Raising a lower bound with many small moment matrices: 5 electrons in 4 orbitals of O=CH···H···SiH₃ with H1 1.15 Å from C and 2.16 Å from Si

The reacting complex O=CH···H···SiH₃, with H1 1.15 Å from C and 2.16 Å from Si, in a straight line. We keep 5 electrons in 4 localized ROHF/cc-pVDZ orbitals of the doublet, and freeze the other 28. Filled in the mean field: 1 = p(O), 2 = σ(H1–C). Half filled: 3 = sp(Si). Empty: 4 = σ*(H1–C).

Let a_p and b_p remove an up and a down electron from orbital p, and E_pq = a_p†a_q + b_p†b_q. Then H = Σ h_pq E_pq + ½ Σ (pq|rs) (E_pq E_rs − δ_qr E_ps) is defined by these rounded integrals, with h_pq = h_qp and (pq|rs) = (qp|rs) = (rs|pq). Any others are set to zero. That can drop small repulsion integrals, apart from their mean field, which we add to h. With that and the rounding, this H is only a model of the active space. Energies are in millihartree.
h11 = −2037, h22 = −2277, h33 = −1241, h44 = −1361, h12 = −88, h13 = −24, h14 = 22, h23 = 117, h24 = 22, h34 = −209
(11|11) = 747, (11|22) = 303, (11|33) = 175, (11|44) = 319, (22|22) = 674, (22|33) = 299, (22|44) = 613, (33|33) = 396, (33|44) = 304, (44|44) = 604
(12|12) = 6, (13|13) = 8, (14|14) = 21, (23|23) = 35, (24|24) = 145, (34|34) = 33
(11|12) = 22, (11|13) = 54, (11|14) = 66, (11|23) = −36, (11|24) = −44, (11|34) = 53, (22|12) = −7, (22|13) = −7, (22|14) = −47, (22|23) = −77, (22|24) = 23, (22|34) = 74, (33|12) = −11, (33|13) = −22, (33|14) = −14, (33|23) = 33, (33|24) = 32, (33|34) = −28, (44|12) = −7, (44|13) = −6, (44|14) = −44, (44|23) = −58, (44|24) = 31, (44|34) = 68
(12|13) = 2, (12|14) = 2, (12|23) = −6, (12|24) = −22, (12|34) = 5, (13|14) = 10, (13|23) = −6, (13|24) = −6, (13|34) = 5, (14|23) = 5, (14|24) = −9, (14|34) = −5, (23|24) = 34, (23|34) = −25, (24|34) = −24

E₀ is the lowest energy of this finite-basis H for 5 electrons with total spin 1/2. ⟨H⟩ is linear in the moments γ_pq = ⟨E_pq⟩ and Γ(pq|rs) = ⟨E_pq E_rs⟩ − δ_qr γ_ps, the spin-free one- and two-electron reduced density matrices (RDMs). As H is real, we can take the state to be real, with γ_pq = γ_qp and Γ(pq|rs) = Γ(rs|pq) = Γ(qp|sr). Minimizing ⟨H⟩ over all values of the moments that meet a chosen set of necessary conditions is a semidefinite program, and gives a lower bound (the variational 2-RDM method, or bootstrap).

Our operators are the excitations E_pq, the triplet excitations M_pq = √6 b_p†a_q, the singlet pairs S_pq = b_q a_p + b_p a_q, the triplet pairs T_pq = √6 a_q a_p, the hole pairs S† and T†, and c_p = √2 a_p and c†. The square roots only clear fractions. Averaging a state over all directions of its spin leaves γ and Γ unchanged, so we always do so, for trial states too. Then γ and Γ determine the averages of our operators' products. Normal ordering gives
⟨S_pq†S_rs⟩ = Γ(pr|qs) + Γ(ps|qr)
For holes, add 2δ_pq w_rs + 2δ_rs w_pq − δ_ps w_rq − δ_rq w_ps to each Γ(pq|rs), where w = δ − γ.

The N-representability conditions that we impose are:
- Sum rules, two for the number of electrons and one for the total spin: Σ γ_pp = 5, Σ_r Γ(pq|rr) = 4γ_pq and Σ Γ(pq|qp) = −4.
- Box bounds: 0 ≤ γ_pp ≤ 2, 0 ≤ Γ(pp|qq) ≤ 4, and any other γ is within ±1 and Γ within ±2.
- ⟨A†A⟩ ≥ 0 for each single operator A above.
- The square O†O has ⟨O†O⟩ ≥ 0 for every real combination O of the operators in a chosen basis, so that their moment matrix ⟨A†B⟩ is positive semidefinite. It has a block for each type of operator, and the constant 1 counts as type E. Complete blocks give the P (S, T), Q (S†, T†) and G (E, M) conditions.

This H is small enough to diagonalize, so we do that first. To make a trial state, we take the main kets of the exact lowest state, and optimize and round their amplitudes. This trial state, which we don't normalize, gives an upper bound. In its kets, pq creates the singlet pair a_p†b_q† + a_q†b_p†, pp creates a_p†b_p†, and a lone p creates a_p†.
ψ = 500|11 22 3⟩ − 41|11 44 3⟩ − 16|11 34 2⟩ + 13|11 33 4⟩ − 9|11 44 2⟩ − 8|11 24 3⟩ − 5|12 44 3⟩ − 5|22 44 3⟩ − 3|13 22 4⟩ + 3|22 33 4⟩ − 3|24 33 1⟩
Its energy is U ≈ −6358.096, and its correlation energy, counted from its first ket, is 15.1. The orbitals hold 2.00, 1.98, 1.00 and 0.02 electrons. By the gap we mean U minus the lower bound, and by a gain or loss a rise or fall of the lower bound. We also solve with complete blocks beforehand, and use that bound and E₀ to judge our progress and decide when to stop.

We start with these operators in the basis:
Complete blocks: E, M
The bound is then −6363.04.

Small matrices are cheaper than large ones, so instead of enlarging that basis we now choose small sets of operators of one type, and require each set's own moment matrix to be positive semidefinite. Sets may overlap. A step can start a new set, extend one, or merge two, and its cost is the number of new entries below the diagonal. At each step we look for moves that would rule out the current minimizer, and shortlist them by cheap estimates that use ψ. We try each candidate by solving again, and keep the one that gains most for its cost. Those that we show or work through are picked afterwards: the best of each sort of move, and a random sample of the others. Choices are made before rounding, and ties or very near ties are broken arbitrarily. Gains, losses and computed bounds follow from the rounded gaps, so a very small gain or loss shows as zero. Moments, matrix entries, weights and other diagnostics are each rounded from unrounded values, so they can disagree in the last digits, or show as zero when small. Numbers are computed in floating point unless they are called proved. Proved bounds are rounded outwards, and the windows between them come from the printed numbers, as do percentages. By the minimizer we mean the optimal moments, taken near their analytic centre if they aren't unique.

Steps 1 to 4, showing only what we keep:
step | gap | choice | cost | gain
1 | 4.94 | start {S22†, S33†} | 1 | 1.46
2 | 3.48 | start {S33, S44} | 1 | 0.52
3 | 2.961 | start {S11†, S44†} | 1 | 0.417
4 | 2.544 | start {S24†, S33†} | 1 | 0.189

Step 5. The gap is 2.355. We try 22 candidates, and show 7.
candidate | a violated O | ⟨O†O⟩ | in ψ | cost | gain
merge {S22†, S33†} and {S11†, S44†} | S11† + S33† + 0.02 S44† | −0.12 | 0.002 | 4 | 0.329
add S34 to {S33, S44} | S33 + 0.7 S44 − 0.6 S34 | −0.012 | 0.010 | 2 | 0.092
add S12† to {S22†, S33†} | S12† − S33† | −0.065 | 0.0017 | 2 | 0.047
add S44† to {S22†, S33†} | S22† + S33† + 0.1 S44† | −0.019 | 0.0052 | 2 | 0.110
add S34† to {S11†, S44†} | S11† + 0.07 S34† | −0.0033 | 0.0037 | 2 | 0.307
start {S11†, S13†} | S13† + 0.9 S11† | −0.0082 | 0.0010 | 1 | 0.158
start {S13†, S14†} | S13† + 0.8 S14† | −0.0028 | 0.00041 | 1 | 0.112
We start {S11†, S13†}.

Step 6. The gap is 2.197. We try 19 candidates, and show 6.
candidate | a violated O | ⟨O†O⟩ | in ψ | cost | gain
add S22 to {S33, S44} | S44 + 0.8 S33 + 0.1 S22 | −0.025 | 0.0058 | 2 | 0.164
add S33† to {S11†, S44†} | S11† + S33† | −0.13 | 0.002 | 2 | 0.143
add S14† to {S11†, S13†} | S14† + 0.9 S11† | −0.0045 | 0.00076 | 2 | 0.324
add S34† to {S11†, S13†} | S11† + 0.07 S34† | −0.0032 | 0.0037 | 2 | 0.213
start {S11†, S33†} | S11† + S33† | −0.13 | 0.002 | 1 | 0.136
start {T13†, T14†} | T13† + 0.7 T14† | −0.0037 | 0.00025 | 1 | 0.098
We add S14† to {S11†, S13†}.

The dual solution is a certificate: it writes ⟨H⟩ as the bound plus nonnegative terms, such as weighted squares. A term's slack is its value in ψ, so the slacks add up to the gap and show where the bound, or ψ, falls short. In a tight certificate, an operator's square can therefore have a large weight only if the operator nearly annihilates ψ. A certificate's split into squares isn't unique, so squares that we quote in different places can come from different splits.

Step 7. The gap is 1.873. We try 18 candidates, and show 5.
Slack in each block or other part of the certificate, leaving out any that rounds to zero: single operators 0.05, E 0.42, M 1.01, S 0.13, S† 0.26.
Terms with most slack, taking at most one from each block: the square of M14 + 0.7 M22 − 0.6 M24 − 0.54 M44 + … with weight 36 has 0.52; the square of E44 + 0.94 E22 − 0.93 E33 − 0.93 + … with weight 71 has 0.28.
The minimizer has Γ(34|34) = −0.0120 (0.000 in ψ; coefficient 33 in ⟨H⟩, counting every term with this moment), Γ(22|22) = 1.98, Γ(23|23) = −0.004, Γ(24|24) = −0.173, Γ(33|33) = 0.008 and Γ(44|44) = 0.018. For O = S44 + 0.8 S33 + 0.1 S22,
⟨O†O⟩ = 2Γ(44|44) + 1.28Γ(33|33) + 0.02Γ(22|22) + 3.2Γ(34|34) + 0.4Γ(24|24) + 0.32Γ(23|23) = 0.036 + 0.010 + 0.040 − 0.038 − 0.069 − 0.001 = −0.022, against 0.0058 in ψ.
candidate | a violated O | ⟨O†O⟩ | in ψ | cost | gain
merge {S22†, S33†} and {S11†, S44†} | S11† + S33† + 0.02 S44† | −0.10 | 0.002 | 4 | 0.198
merge {S11†, S44†} and {S24†, S33†} | S11† + S33† − 0.01 S24† | −0.10 | 0.002 | 4 | 0.088
add S22 to {S33, S44} | S44 + 0.8 S33 + 0.1 S22 | −0.022 | 0.0058 | 2 | 0.167
start {S14, S24} | S24 − 0.2 S14 | −0.00079 | 0.00067 | 1 | 0.050
start {S11†, S33†} | S11† + S33† | −0.10 | 0.002 | 1 | 0.069
We add S22 to {S33, S44}.

Step 8. The gap is 1.706. We try 18 candidates, and show 7.
The minimizer has Γ(13|23) = 0.024 (0.000 in ψ; coefficient −12 in ⟨H⟩), γ11 = 1.997, γ22 = 1.981, γ33 = 1.003, Γ(11|22) = 3.960, Γ(12|21) = −1.980 and Γ(33|33) = 0.007. For O = S12† − S33†,
⟨O†O⟩ = [2 − γ11 − γ22 + Γ(11|22) + Γ(12|21)] + [4 − 4γ33 + 2Γ(33|33)] − 4Γ(13|23) = 0.002 + 0.002 − 0.096 = −0.092, against 0.0017 in ψ.
candidate | a violated O | ⟨O†O⟩ | in ψ | cost | gain
merge {S22†, S33†} and {S11†, S44†} | S11† + S33† + 0.02 S44† | −0.10 | 0.002 | 4 | 0.165
add S12† to {S22†, S33†} | S12† − S33† | −0.092 | 0.0017 | 2 | 0.064
add S44† to {S22†, S33†} | S33† + 0.9 S22† + 0.1 S44† | −0.0089 | 0.0062 | 2 | 0.062
add S34† to {S11†, S44†} | S11† + 0.05 S34† + 0.02 S44† | −0.0022 | 0.0018 | 2 | 0.138
start {S11†, S12†, S33†} | S33† + 0.7 S11† − 0.7 S12† | −0.13 | 0.002 | 3 | 0.169
start {S12†, S33†} | S12† − S33† | −0.092 | 0.0017 | 1 | 0.062
start {T13†, T23†} | T13† + 0.2 T23† | −0.00059 | 0.00038 | 1 | 0.022
We add S34† to {S11†, S44†}.

Step 9. The gap is 1.568. We try 18 candidates, and show 6.
The minimizer has Γ(13|23) = 0.020 (0.000 in ψ; coefficient −12 in ⟨H⟩), γ11 = 1.998, γ22 = 1.981, γ33 = 1.003, Γ(11|22) = 3.960, Γ(12|21) = −1.980 and Γ(33|33) = 0.006. For O = S12† − S33†,
⟨O†O⟩ = [2 − γ11 − γ22 + Γ(11|22) + Γ(12|21)] + [4 − 4γ33 + 2Γ(33|33)] − 4Γ(13|23) = 0.001 + 0.000 − 0.080 = −0.079, against 0.0017 in ψ.
candidate | a violated O | ⟨O†O⟩ | in ψ | cost | gain
merge {S22†, S33†} and {S11†, S34†, S44†} | S11† + S33† + 0.03 S34† + 0.02 S44† | −0.12 | 0.002 | 6 | 0.262
merge {S24†, S33†} and {S11†, S34†, S44†} | S11† + S33† + 0.03 S34† + 0.02 S44† | −0.12 | 0.002 | 6 | 0.141
add S11† to {S22†, S33†} | S11† + S33† | −0.12 | 0.002 | 2 | 0.111
add S23† to {S22†, S33†} | S33† + 0.7 S23† + 0.3 S22† | −0.0045 | 0.0021 | 2 | 0.063
start {S11†, S33†} | S11† + S33† | −0.12 | 0.002 | 1 | 0.107
start {S12†, S33†} | S12† − S33† | −0.079 | 0.0017 | 1 | 0.059
We start {S11†, S33†}.

Step 10. The gap is 1.461. We try 18 candidates, and show 9.
candidate | a violated O | ⟨O†O⟩ | in ψ | cost | gain
merge {S22†, S33†} and {S11†, S34†, S44†} | S22† + 0.9 S33† + 0.7 S11† + 0.1 S34† + 0.1 S44† | −0.022 | 0.0028 | 6 | 0.155
add S23 to {S22, S33, S44} | S44 + 0.8 S33 + 0.09 S22 − 0.05 S23 | −0.0028 | 0.0034 | 3 | 0.020
add S12† to {S22†, S33†} | S12† − S33† | −0.10 | 0.002 | 2 | 0.131
add S12† to {S24†, S33†} | S12† − S33† | −0.10 | 0.002 | 2 | 0.132
add S34† to {S24†, S33†} | S24† + 0.6 S33† + 0.03 S34† | −0.0010 | 0.0031 | 2 | 0.026
add S12† to {S11†, S33†} | S12† − S33† | −0.10 | 0.002 | 2 | 0.132
start {S12†, S33†} | S12† − S33† | −0.10 | 0.002 | 1 | 0.129
start {S23†, S24†} | S24† + 0.5 S23† | −0.0012 | 0.00092 | 1 | 0.026
start {T13†, T23†} | T13† + 0.2 T23† | −0.00058 | 0.00038 | 1 | 0.022
We start {S12†, S33†}.

Step 11. The gap is 1.332. We try 18 candidates, and show 7.
Terms with most slack: the square of M24 − 0.77 M22 + 0.7 M44 − 0.38 M14 + … with weight 49 has 0.38; the square of E22 + E44 − 0.77 E33 − 1.22 + … with weight 91 has 0.20.
candidate | a violated O | ⟨O†O⟩ | in ψ | cost | gain
merge {S22†, S33†} and {S11†, S34†, S44†} | S22† + 0.9 S33† + 0.7 S11† + 0.1 S34† + 0.1 S44† | −0.023 | 0.0028 | 6 | 0.168
add S14† to {S24†, S33†} | S14† − 0.9 S33† | −0.0070 | 0.00076 | 2 | 0.030
add S23† to {S24†, S33†} | S24† + 0.8 S23† + 0.7 S33† | −0.0056 | 0.0019 | 2 | 0.115
add S22† to {S11†, S34†, S44†} | S11† + 0.8 S22† + 0.1 S44† + 0.06 S34† | −0.0066 | 0.0024 | 3 | 0.081
add S14† to {S11†, S33†} | S14† − 0.9 S33† | −0.0070 | 0.00076 | 2 | 0.022
add S14† to {S12†, S33†} | S14† − 0.9 S33† | −0.0070 | 0.00076 | 2 | 0.023
start {S14, S24} | S24 − 0.2 S14 | −0.00085 | 0.00067 | 1 | 0.043
We add S23† to {S24†, S33†}.

Step 12. The gap is 1.217. We try 18 candidates, and show 6.
Slack by part: single operators 0.03, E 0.30, M 0.62, S 0.03, S† 0.24.
The minimizer has Γ(13|43) = 0.0020 (0.0001 in ψ; coefficient 10 in ⟨H⟩). For A = S14† and B = S33†,
⟨A†A⟩ = 2 − γ11 − γ44 + Γ(11|44) + Γ(14|41) = 0.0002
⟨A†B⟩ = 2Γ(13|43) = 0.0039, ⟨B†B⟩ = 4 − 4γ33 + 2Γ(33|33) = 0.001
So O = A − 0.9B has ⟨O†O⟩ = −0.0060, against 0.00076 in ψ.
candidate | a violated O | ⟨O†O⟩ | in ψ | cost | gain
merge {S22†, S33†} and {S23†, S24†, S33†} | S33† + 0.5 S23† + 0.3 S22† − 0.1 S24† | −0.0026 | 0.0018 | 2 | 0.072
add S23† to {S22†, S33†} | S33† + 0.5 S23† + 0.3 S22† | −0.0025 | 0.0017 | 2 | 0.071
add S14† to {S11†, S33†} | S14† − 0.9 S33† | −0.0060 | 0.00076 | 2 | 0.014
add S14† to {S12†, S33†} | S14† − 0.9 S33† | −0.0060 | 0.00076 | 2 | 0.015
start {S14, S24} | S24 − 0.2 S14 | −0.00079 | 0.00067 | 1 | 0.047
start {T13†, T23†} | T13† + 0.2 T23† | −0.0010 | 0.00038 | 1 | 0.022
We start {S14, S24}.

Step 13. The gap is 1.170. We try 20 candidates, and show 7.
The minimizer has γ23 = 0.017 (0.003 in ψ; coefficient 234 in ⟨H⟩). For A = S33†, B = S23† and C = S22†,
⟨A†A⟩ = 4 − 4γ33 + 2Γ(33|33) = 0.0027
⟨A†B⟩ = −2γ23 + 2Γ(23|33) = −0.0041, ⟨B†B⟩ = 2 − γ22 − γ33 + Γ(22|33) + Γ(23|32) = 0.006
⟨A†C⟩ = 2Γ(23|23) = −0.0094, ⟨B†C⟩ = −2γ23 + 2Γ(22|23) = −0.004, ⟨C†C⟩ = 4 − 4γ22 + 2Γ(22|22) = 0.033
So O = A + 0.6B + 0.3C has ⟨O†O⟩ = −0.0042, against 0.0018 in ψ.
candidate | a violated O | ⟨O†O⟩ | in ψ | cost | gain
merge {S22†, S33†} and {S23†, S24†, S33†} | S33† + 0.6 S23† + 0.3 S22† − 0.2 S24† | −0.0043 | 0.0020 | 2 | 0.083
add S23† to {S22†, S33†} | S33† + 0.6 S23† + 0.3 S22† | −0.0042 | 0.0018 | 2 | 0.083
add S34† to {S11†, S13†, S14†} | S13† + 0.6 S11† + 0.04 S34† | −0.0012 | 0.00073 | 3 | 0.026
add S14† to {S12†, S33†} | S14† − 0.7 S33† | −0.0034 | 0.00044 | 2 | 0.012
add S22† to {S23†, S24†, S33†} | S33† + 0.6 S23† + 0.3 S22† | −0.0042 | 0.0018 | 3 | 0.083
start {T13†, T23†} | T13† + 0.2 T23† | −0.00089 | 0.00038 | 1 | 0.012
start {T14†, T24†} | T14† + 0.5 T24† | −0.0010 | 0.00055 | 1 | 0.029
We merge {S22†, S33†} and {S23†, S24†, S33†}.

Steps 14 to 16, showing only what we keep:
step | gap | choice | cost | gain
14 | 1.087 | start {T14†, T24†} | 1 | 0.035
15 | 1.052 | add T13† to {T14†, T24†} | 2 | 0.041
16 | 1.011 | add S22† to {S11†, S34†, S44†} | 3 | 0.044

We stop here, because the gap meets our target of 0.987. We did try 18 more candidates, which would have gained up to 0.064, but we leave them out. We end with 8 sets and 24 entries, for which the bound is −6359.063 and the gap is 0.967:
set | loss if removed
S22, S33, S44 | 1.387
S14, S24 | 0.050
S11†, S13†, S14† | 0.158
S11†, S33† | 0.136
S12†, S33† | 0.161
S22†, S23†, S24†, S33† | 1.633
S11†, S22†, S34†, S44† | 0.477
T13†, T14†, T24† | 0.036
Merging all the sets of each type would take 58 entries and leave a gap of 0.723.

Completing every block, which gives all of P, Q and G, would leave a gap of 0.656. Adding the T1 and T2 conditions as well, ⟨O†O + OO†⟩ ≥ 0 for every cubic O, would leave 0.079.

The sum-of-squares certificate for the conditions that we chose, rounded to rational numbers and verified in exact arithmetic, proves E₀ ≥ −6359.064. These are some of its main squares:
weight | operator | slack
235 | M24 − 0.13 M44 − 0.12 M22 + 0.11 M23 + … | 0.17
155 | S11† + 0.07 S22† + 0.03 S34† + … | 0.02
121 | E14 + 0.47 E24 + 0.28 E12 − 0.14 E34 + … | 0.05
91 | E24 + 0.49 E33 − 0.41 E22 − 0.39 E34 + … | 0.04
71 | E22 + 0.96 E44 + 0.7 E34 − 1.48 + … | 0.12
7.5 | S44 + 0.84 S33 + 0.09 S22 | 0.04
Since M24 puts an electron into the nearly full σ(H1–C), it nearly annihilates ψ, and its square averages to only 0.047 there.
Since S11† puts an electron into the nearly full p(O), it nearly annihilates ψ, and its square averages to only 0.0005 there.
To see why E33 and E22 go together, note that E33|11 22 3⟩ = 0.5 E22|11 22 3⟩. So this ket of ψ is annihilated by E33 − 0.5 E22. Its square averages to 0.010 in ψ, against 1.0 for E33 alone.

With the trial state, we have proved −6359.064 ≤ E₀ ≤ −6358.095, a window of 0.969, or 6.4% of ψ's correlation energy. Our earlier diagonalization gave E₀ ≈ −6358.174, so the lower bound is off by 0.890 and the upper by 0.079.